Temple's inequality by Wick ordering in three dimensions

(a) A particle in three dimensions has H = −∇² + V with V = y⁴/10 − y²z²/10 + z⁴/5 + 4x² + xz/5 + 4y² (ħ²/2m = 1). E₀ is its lowest energy. Enclose E₀ from the mean and variance of H in a Gaussian.
(b) As in (a), with V = y⁴/10 − y²z²/10 + z⁴ + 4x² + xz/5 + 4y².
(c) As in (a), with V = y⁴/10 − y²z²/10 + 2z⁴ + 4x² + xz/5 + 4y².

Bounds are rounded outwards (lower ones down, upper ones up), and energy variances are rounded up. Gaps and percentages come from the rounded numbers as printed.

(a) The ground state is unchanged by every reversal of coordinates that keeps V; let E₁ be the next such level. With V₀ = 25x²/9 + 4y² + z²,
  V − V₀ = (1/10)(y² − z²/2)² + (7/40)(z² − 104/35)² + (11/9)(x + 9z/110)² + 7z²/220 − 1352/875
V₀'s first such excited state is the one that grows as z² times its Gaussian, at 5/3 + 2 + 1 + 2 + 2 = 26/3, so E₁ ≥ 26/3 − 1352/875 > 71/10 = ρ. If E₁ ≥ ρ, then (H − E₀)(H − ρ) ≥ 0, so a state of mean energy η < ρ and variance σ² gives Temple's bounds η − σ²/(ρ − η) ≤ E₀ ≤ η.

If a Gaussian φ² gives x the variance α, the Wick powers :x²: = x² − α, :x³: = x³ − 3αx and :x⁴: = x⁴ − 6αx² + 3α² are orthogonal, with ⟨(:xⁿ:)²⟩ = n!αⁿ. Mixed powers are their products. In them, the constant term of Hφ/φ is η and the rest gives σ².

Take φ = e^(−x² − y² − z²/2), with variances (1/4, 1/4, 1/2). Then
  Hφ/φ = y⁴/10 − y²z²/10 + z⁴/5 + xz/5 − z² + 5
    = (1/10):y⁴: − (1/10):y²z²: + (1/5):z⁴: + (1/5):xz: + (1/10):y²: − (17/40):z²: + 149/32
  σ² = (1/10)²(3/32) + (1/10)²(1/16) + (1/5)²(3/2) + (1/5)²(1/8) + (1/10)²(1/8) + (17/40)²(1/2) ≤ 0.159
with 57% of that from :z²:. So η = 149/32 and E₀ ≥ 149/32 − 0.159/(71/10 − 149/32) > 4.591.

Take φ = e^(−x² − y² − 9z²/20), with variances (1/4, 1/4, 5/9). Then
  Hφ/φ = y⁴/10 − y²z²/10 + z⁴/5 + xz/5 − 81z²/100 + 49/10
    = (1/10):y⁴: − (1/10):y²z²: + (1/5):z⁴: + (1/5):xz: + (17/180):y²: − (101/600):z²: + 4009/864
  σ² = (1/10)²(3/32) + (1/10)²(25/324) + (1/5)²(5000/2187) + (1/5)²(5/36) + (17/180)²(1/8) + (101/600)²(50/81) ≤ 0.118
with 77% of that from :z⁴:. So η = 4009/864 and E₀ ≥ 4009/864 − 0.118/(71/10 − 4009/864) > 4.592.

So 4.592 ≤ E₀ ≤ 4.641, a gap of 1.1% of the zero-point energy. Numerically (uncertified) E₀ ≈ 4.6219. On the same scale the lower bounds 4.591 and 4.592 miss it by 0.67% and 0.65%, and the upper bounds 4.657 and 4.641 by 0.76% and 0.41%.

(b) With V₀ = 9x²/4 + 4y² + 9z²/4,
  V − V₀ = (1/10)(y² − z²/2)² + (39/40)(z² − 50/39)² + (7/4)(x + 2z/35)² + 171z²/700 − 125/78
V₀'s first such excited state is the one that grows as x² times its Gaussian, at 3/2 + 2 + 3/2 + 3 + 3 = 11, so E₁ ≥ 11 − 125/78 > 93/10 = ρ.

Take φ = e^(−x² − y² − z²), with variances (1/4, 1/4, 1/4). Then
  Hφ/φ = y⁴/10 − y²z²/10 + z⁴ + xz/5 − 4z² + 6
    = (1/10):y⁴: − (1/10):y²z²: + :z⁴: + (1/5):xz: + (1/8):y²: − (101/40):z²: + 26/5
  σ² = (1/10)²(3/32) + (1/10)²(1/64) + (3/32) + (1/5)²(1/16) + (1/8)²(1/8) + (101/40)²(1/8) ≤ 0.897
with 89% of that from :z²:. So η = 26/5 and E₀ ≥ 26/5 − 0.897/(93/10 − 26/5) = 20423/4100 > 4.981.

Take φ = e^(−x² − y² − 3z²/4), with variances (1/4, 1/4, 1/3). Then
  Hφ/φ = y⁴/10 − y²z²/10 + z⁴ + xz/5 − 9z²/4 + 11/2
    = (1/10):y⁴: − (1/10):y²z²: + :z⁴: + (1/5):xz: + (7/60):y²: − (11/40):z²: + 163/32
  σ² = (1/10)²(3/32) + (1/10)²(1/36) + (8/27) + (1/5)²(1/12) + (7/60)²(1/8) + (11/40)²(2/9) ≤ 0.32
with 93% of that from :z⁴:. So η = 163/32 and E₀ ≥ 163/32 − 0.32/(93/10 − 163/32) > 5.017.

So 5.017 ≤ E₀ ≤ 5.094, a gap of 1.5% of the zero-point energy. Numerically (uncertified) E₀ ≈ 5.0692. On the same scale the lower bounds 4.981 and 5.017 miss it by 1.7% and 1.0%, and the upper bounds 5.200 and 5.094 by 2.6% and 0.49%.

(c) With V₀ = 49x²/16 + 49y²/16 + 49z²/16,
  V − V₀ = (1/10)(y² − 3z² + 35/16)² + (11/10)(z² − 45/44)² + y²z²/2 + (15/16)(x + 8z/75)² + y²/2 + 367z²/750 − 9175/5632
V₀'s first such excited state is the one that grows as x² times its Gaussian, at 7/4 + 7/4 + 7/4 + 7/2 + 7/2 = 49/4, so E₁ ≥ 49/4 − 9175/5632 > 53/5 = ρ.

Take φ = e^(−x² − y² − z²), with variances (1/4, 1/4, 1/4). Then
  Hφ/φ = y⁴/10 − y²z²/10 + 2z⁴ + xz/5 − 4z² + 6
    = (1/10):y⁴: − (1/10):y²z²: + 2:z⁴: + (1/5):xz: + (1/8):y²: − (41/40):z²: + 431/80
  σ² = (1/10)²(3/32) + (1/10)²(1/64) + 2²(3/32) + (1/5)²(1/16) + (1/8)²(1/8) + (41/40)²(1/8) ≤ 0.512
with 73% of that from :z⁴:. So η = 431/80 and E₀ ≥ 431/80 − 0.512/(53/5 − 431/80) > 5.289.

So 5.289 ≤ E₀ ≤ 5.388, a gap of 1.9% of the zero-point energy. Numerically (uncertified) E₀ ≈ 5.3469. On the same scale the lower bound misses it by 1.1%, and the upper by 0.77%.